A wire with two sharp bends

A hard-walled strip of width 1 has mitred corners. Its centre line comes from infinity, turns 150° left at A, runs 2.5, turns 30° right at B, and goes on for ever. Bound the eigenvalues λₙ of −∇² below the continuum's edge π².

Bounds are rounded outwards (lower ones down, upper ones up), and the sector's radius is rounded down. Gaps and binding energies come from the printed numbers.

A 30° sector of radius 3.863 fits into the outer corner at A, out to the inner corner. The first zero of J₆ is below 9.937, so λ₁ ≤ (9.937/3.863)² ≤ 6.618, which is already below the edge.

Let the two leads start 1/4 beyond the first and last inner corners. Cut each lead off. A hard wall at the cut raises the levels. A Robin wall with the coefficient κ = √(t − ε), where t is that lead's threshold, can only lower any level that lies below the energy ε. With ε at the edge, finite elements (Lehmann–Goerisch from below, Ritz from above) bracket the count:

lead kept, in widths | Robin levels ≥ | hard levels ≤ | count | time
0 | 5.639, 9.994 | 6.027, 10.94 | 1 | 0.2 s
1/2 | 5.797, 9.961 | 5.856, 10.52 | 1 | 0.3 s
3/2 | 5.821, 9.931 | 5.831, 10.23 | 1 | 0.3 s

Putting ε at the level gives the lower bound below, and trial tails that decay at the rate κ give the upper one. Binding is the edge minus the upper bound.

n | κ | lower | upper | binding/edge | gap/binding
1 | 2.009 | 5.8242 | 5.8281 | 40.9% | 0.096%

So exactly one level lies below the edge. By the same method, a lone bend has its lowest level in [9.8597, 9.8599] at 30° and [5.8233, 5.8309] at 150°. So by the upper bounds λ₁ binds 1.00 times as strongly as the sharpest bend alone. The table gives the trial probabilities (uncertified).

n | AB | both ends
1 | 49.8% | 50.2%